The first gap of a non-separable three-dimensional optical lattice, without searching the zone

An atom in the infinite continuum has H = −(∂x² + ∂y² + ∂z²) + V, of period 2π in each coordinate, with

V = −0.6 C₁ − 0.4 C₂ − 0.4 C₃ − 0.2 C₄ + 0.2 C₅
C₁ = cos x
C₂ = cos y
C₃ = cos z
C₄ = cos 2x cos y
C₅ = cos 2y cos 2z

All quantities are dimensionless, and Eₙ(k) is the nth Bloch level. Bound Δ = min E₂(k) − max E₁(k).

Bounds are rounded outwards (lower ones down, upper ones up). Percentages and bounds on Δ come from the printed numbers.

First compare with separable potentials. For factors in [−1, 1], a product falls short of 1 by at most the sum of their shortfalls, and is at most the mean of their squares. Both bounds are exact at the origin:

−1 + cos 2x + cos y ≤ C₄ ≤ 1/2 + (1/4) cos 4x + (1/4) cos 2y
−1 + cos 2y + cos 2z ≤ C₅ ≤ 1/2 + (1/4) cos 4y + (1/4) cos 4z
V ≥ V₋ = −0.3 − 0.6 cos x − 0.05 cos 4x − 0.4 cos y + 0.15 cos 2y − 0.4 cos z + 0.2 cos 2z
V ≤ V₊ = 0.3 − 0.6 cos x − 0.2 cos 2x − 0.6 cos y + 0.05 cos 4y − 0.4 cos z + 0.05 cos 4z

Their bands are sums of one-dimensional bands, whose edges are periodic or antiperiodic levels. Leaving out the constants:

axis | V₋: band 1 starts above | V₋: band 2 starts above | V₊: band 1 ends below
x | −0.159 | 0.498 | −0.121
y | −0.071 | 0.408 | −0.088
z | −0.071 | 0.400 | 0.032

So E₁ ≤ 0.3 − 0.121 − 0.088 + 0.032 = 0.123 and, exciting along z, E₂ ≥ −0.3 − 0.159 − 0.071 + 0.4 = −0.13. These bounds overlap, so they don't decide whether there is a gap.

Next put walls at x, y, z = ±π. Every Bloch state is allowed by free (Neumann) walls, and every state within hard (Dirichlet) walls obeys any Bloch condition. So at all k, E₂ is at least the second free level N₂, and E₁ at most the first hard level D₁. The box's states separate by parity. Term by term V ≥ −(0.6×1 + 0.4×1 + 0.4×1 + 0.2×1 + 0.2×1) = −1.8, and subdividing the cell proves V ≥ v = −1.51.

The factor cosⁿ(x/2) vanishes on the walls, and has ⟨−∂x²⟩ = n²/(8n − 4) and ⟨cos hx⟩ = n!²/[(n − h)!(n + h)!]. The product with n = 2, 1 and 1 has kinetic energy 1/3 + 1/4 + 1/4, and ⟨C₁⟩ = 2/3, ⟨C₂⟩ = 1/2, ⟨C₃⟩ = 1/2, ⟨C₄⟩ = 1/12 and ⟨C₅⟩ = 0. So D₁ ≤ 0.017.

N₂ is the least of the second all-even free level and the other parities' lowest ones.

In large bases of sines and cosines, Ritz's method and a Schur complement, with V ≥ −1.51 on the omitted functions, give:

walls | first function | its energy | lowest level | second level
free | 1 | 0 | [−0.319, −0.318] | [0.818, 0.819]
free | sin(z/2) | 0.45 | [0.18277, 0.18278] | –
free | sin(y/2) | 0.45 | [0.197, 0.198] | –
free | sin(x/2) | 0.55 | [0.355, 0.356] | –
free | sin(y/2) sin(z/2) | 0.9 | [0.703, 0.704] | –
free | sin(x/2) sin(z/2) | 1 | [0.857, 0.858] | –
free | sin(x/2) sin(y/2) | 1 | [0.834, 0.835] | –
free | sin(x/2) sin(y/2) sin(z/2) | 1.45 | [1.340, 1.341] | –
hard | cos(x/2) cos(y/2) cos(z/2) | 0.05 | [−0.04287, −0.04286] | –

So N₂ ≥ 0.18277, from the sin(z/2) level, D₁ ≤ −0.04286, and Δ ≥ 0.22563. Conversely, E₂ ≤ 0.18278 at k = (0, 0, 1/2) and E₁ ≥ −0.04287 at (1/2, 1/2, 1/2), so Δ ≤ 0.22565. Reflected in the walls, a box's states are Bloch states, and here the walls lose nothing within the precision. Smaller bases, with at least one function for each level, fall short of that upper bound on Δ as follows.

kinetic energy up to | free functions | N₂ ≥ | D₁ ≤ | Δ ≥ | relative shortfall | time
1 | 11 | −0.54 | 0.06 | −0.60 | 366% | 31 ms
2.5 | 35 | 0.17 | 0.06 | 0.11 | 51% | 94 ms
5 | 78 | 0.1807 | −0.0400 | 0.2207 | 2.2% | 38 ms
10 | 184 | 0.18269 | −0.04259 | 0.22528 | 0.16% | 47 ms
20 | 471 | 0.18277 | −0.04286 | 0.22563 | 0.0089% | 0.1 s

Moving one pair of walls to 0 and 2π gives N₂ ≥ −0.252 and D₁ ≤ 0.578 for x; N₂ ≥ −0.216 and D₁ ≤ 0.376 for y; N₂ ≥ −0.212 and D₁ ≤ 0.35 for z. Each of these fails to separate the bands.